Choosing moments to bound the energy of [10]annulene in the Hubbard model

The molecule is C₁₀H₁₀, with the SMILES C1=CC=CC=CC=CC=C1. Its 10 carbons, numbered in that order, have one π orbital each, and the 10 bonds are 1–2–…–10 and 1–10. The Hamiltonian is H = −t Σ hᵢⱼ + U Σ nᵢ↑nᵢ↓, where hᵢⱼ = Σσ (c†ᵢσ cⱼσ + h.c.) hops along a bond. Here t = 1 and U = 1, so energies are in units of t.

E₀ is the lowest energy of this finite lattice model with 10 π electrons. Which of 10 families of constraints raise a lower bound on it most cheaply?

Bounds are rounded outwards (lower ones down, upper ones up). Unless stated otherwise, gaps and percentages come from the printed numbers.

The Hückel levels are ±2, ±1.618 (twice) and ±0.618 (twice), so 10 free electrons close a shell below a gap of 1.236, at a total of −12.94. With the interaction, the best determinant found gives E₀ ≤ −10.44427, and a Lanczos vector of spin 0 over 63,504 determinants gives E₀ ≤ −10.61440. Their difference, 0.17013, serves as the correlation energy.

A ground state makes the matrix ⟨A†B⟩ positive semidefinite for A, B in any list of operators, and has ⟨A†(Σnᵢ − 10)⟩ = 0, so the least ⟨H⟩ under these conditions is a lower bound. The first list has 1, cᵢσ, nᵢ, nᵢ↑nᵢ↓, cᵢ↑cᵢ↓, the spins Sᵢ and their adjoints. Averaging over spin rotations, particle–hole conjugation and the 20 permutations of the atoms that preserve H leaves 24 unknown moments, and the bound is −12.94428, which up to rounding is no better than dropping the interaction. No state has the optimal moments found. They make atom 1 empty, single and double with probabilities p₀ = 0.000, p₁ = 1.000 and p₂ = 0.000, for which Cauchy–Schwarz limits √(⟨h₁₂⟩² + ⟨h₁,₁₀⟩²) to √(8p₁)(√p₀ + √p₂) = 0.00, yet they have √(1.294² + 1.294²) = 1.83.

At atom 1 the equations of motion are
  [c₁↑, H] = −c₂↑ − c₁₀↑ + n₁↓c₁↑,
  [n₁↓c₁↑, H] = n₁↓c₁↑ − (n₁↓c₂↑ − S⁻₁c₂↓ + c†₂↓c₁↑c₁↓) − (n₁↓c₁₀↑ − S⁻₁c₁₀↓ + c†₁₀↓c₁↑c₁↓).
They suggest some of these 10 candidates, each taken together with adjoints, spin-rotated images and i ↔ j:
- Hubbard operators: nᵢ↓cᵢ↑ on the 10 atoms
- bond hops: c†ᵢσ cⱼσ′ on the 10 bonds
- spin-dressed electrons: Sᶻᵢcⱼ↑ + S⁻ᵢcⱼ↓ on the 10 bonds
- charge-dressed electrons: nᵢcⱼ↑ on the 10 bonds
- spin-3/2 operators: S⁺ᵢcⱼ↓ on the 10 bonds
- assisted hops: Σσ (nᵢ,−σ − ½)c†ᵢσ cⱼσ on the 10 bonds
- distant spin dressings: Sᶻᵢcₖ↑ + S⁻ᵢcₖ↓ on the 10 pairs i, k two bonds apart
- distant hops: c†ᵢσ cₖσ′ on the 10 pairs i, k two bonds apart
- two-site density matrices: ρ ⪰ 0 on the 10 bonds
- three-site density matrices: ρ ⪰ 0 on the 10 connected triples

Each round tries every candidate left. The table gives the share of the remaining gap that it closes, and in brackets the moments that it adds. Of those that close at least 2% and a third of the round's largest share, the best per added moment is kept. A row ends when its family is kept. We stop after six rounds. Figures for sets whose bounds aren't printed use unrounded values.

candidate | round 1 | round 2 | round 3 | round 4 | round 5 | round 6
Hubbard operators | 94% (5)
bond hops | 83% (23) | 0% (23) | 0.4% (22) | 8% (21) | 5% (20) | 14% (19)
spin-dressed electrons | 0% (12) | 47% (15)
charge-dressed electrons | 53% (12) | 19% (15) | 5% (22) | 15% (28)
spin-3/2 operators | 0% (9) | 0% (8) | 1% (6) | 0% (4) | 0% (4) | 0.1% (4)
assisted hops | 35% (36) | 0% (35) | 0% (35) | 0% (35) | 0% (32) | 0% (28)
distant spin dressings | 0% (12) | 30% (16) | 33% (24)
distant hops | 0% (30) | 0% (29) | 0% (27) | 0.3% (25) | 0% (23) | 0% (23)
two-site density matrices | 26% (1) | 0% (0) | 0% (0) | 0% (0) | 0% (0) | 0% (0)
three-site density matrices | 65% (24) | 8% (22) | 1% (19) | 4% (18) | 12% (15)

round | added | moments | largest block | seconds for the kept set | E₀ ≥ | gap/correlation energy
1 | Hubbard operators | 29 | 6 | 0.02 | −10.74681 | 78%
2 | spin-dressed electrons | 44 | 11 | 0.03 | −10.68467 | 41%
3 | distant spin dressings | 68 | 16 | 0.04 | −10.66146 | 28%
4 | charge-dressed electrons | 96 | 21 | 0.05 | −10.65419 | 23%
5 | three-site density matrices | 111 | 21 | 0.06 | −10.64948 | 21%
6 | bond hops | 130 | 21 | 0.08 | −10.64472 | 18%

The spin-dressed electrons work together with the Hubbard operators: they raise the bound by under 0.001 in round 1, but by 0.06214 in round 2. Once the Hubbard operators are in, the gain from bond hops falls from 1.937 to under 0.001. Leaving one family out of the final set multiplies its gap by 3.1 (Hubbard operators), 1.73 (spin-dressed electrons), 1.96 (distant spin dressings), 1.08 (charge-dressed electrons), 1.25 (three-site density matrices) and 1.16 (bond hops).

Here are some uncertified moments of the optima found, beside the symmetry-averaged trial state's. Spin correlations are left out where the energy needn't fix them yet.

moment | round 1 | round 2 | round 6 | trial state
⟨n₁↑n₁↓⟩ | 0.191 | 0.203 | 0.209 | 0.216
⟨h₁₂⟩ | 1.266 | 1.272 | 1.274 | 1.277
⟨S₁·S₂⟩ | – | −0.203 | −0.199 | −0.190

The mean occupations per one-electron orbital, each rounded on its own, are:

level | round 1 | round 2 | round 6 | trial state
−2.000 | 1.992 | 1.992 | 1.989 | 1.990
−1.618 | 1.988 | 1.990 | 1.989 | 1.988
−0.618 | 1.927 | 1.949 | 1.963 | 1.979
0.618 | 0.073 | 0.051 | 0.037 | 0.021
1.618 | 0.012 | 0.010 | 0.011 | 0.012
2.000 | 0.008 | 0.008 | 0.011 | 0.011

With the multipliers checked in interval arithmetic, the families kept give −10.64472 ≤ E₀ ≤ −10.61440. For other values of U, here is the bracket with the first list and Hubbard operators, and the share of it that one more family closes.

U | 2 | 4 | 8 | 16
E₀ ≤ | −8.638 | −5.834 | −3.314 | −1.727
E₀ ≥ | −9.078 | −6.783 | −4.321 | −2.394
bond hops | 0% | 0% | 0% | 0%
spin-dressed electrons | 50% | 49% | 51% | 54%
charge-dressed electrons | 17% | 16% | 18% | 16%
spin-3/2 operators | 0% | 0% | 0% | 0%
assisted hops | 0% | 0% | 0% | 0%
distant spin dressings | 28% | 25% | 20% | 10%
distant hops | 0% | 0% | 0% | 0%
two-site density matrices | 0% | 0% | 0% | 0%
three-site density matrices | 12% | 20% | 41% | 60%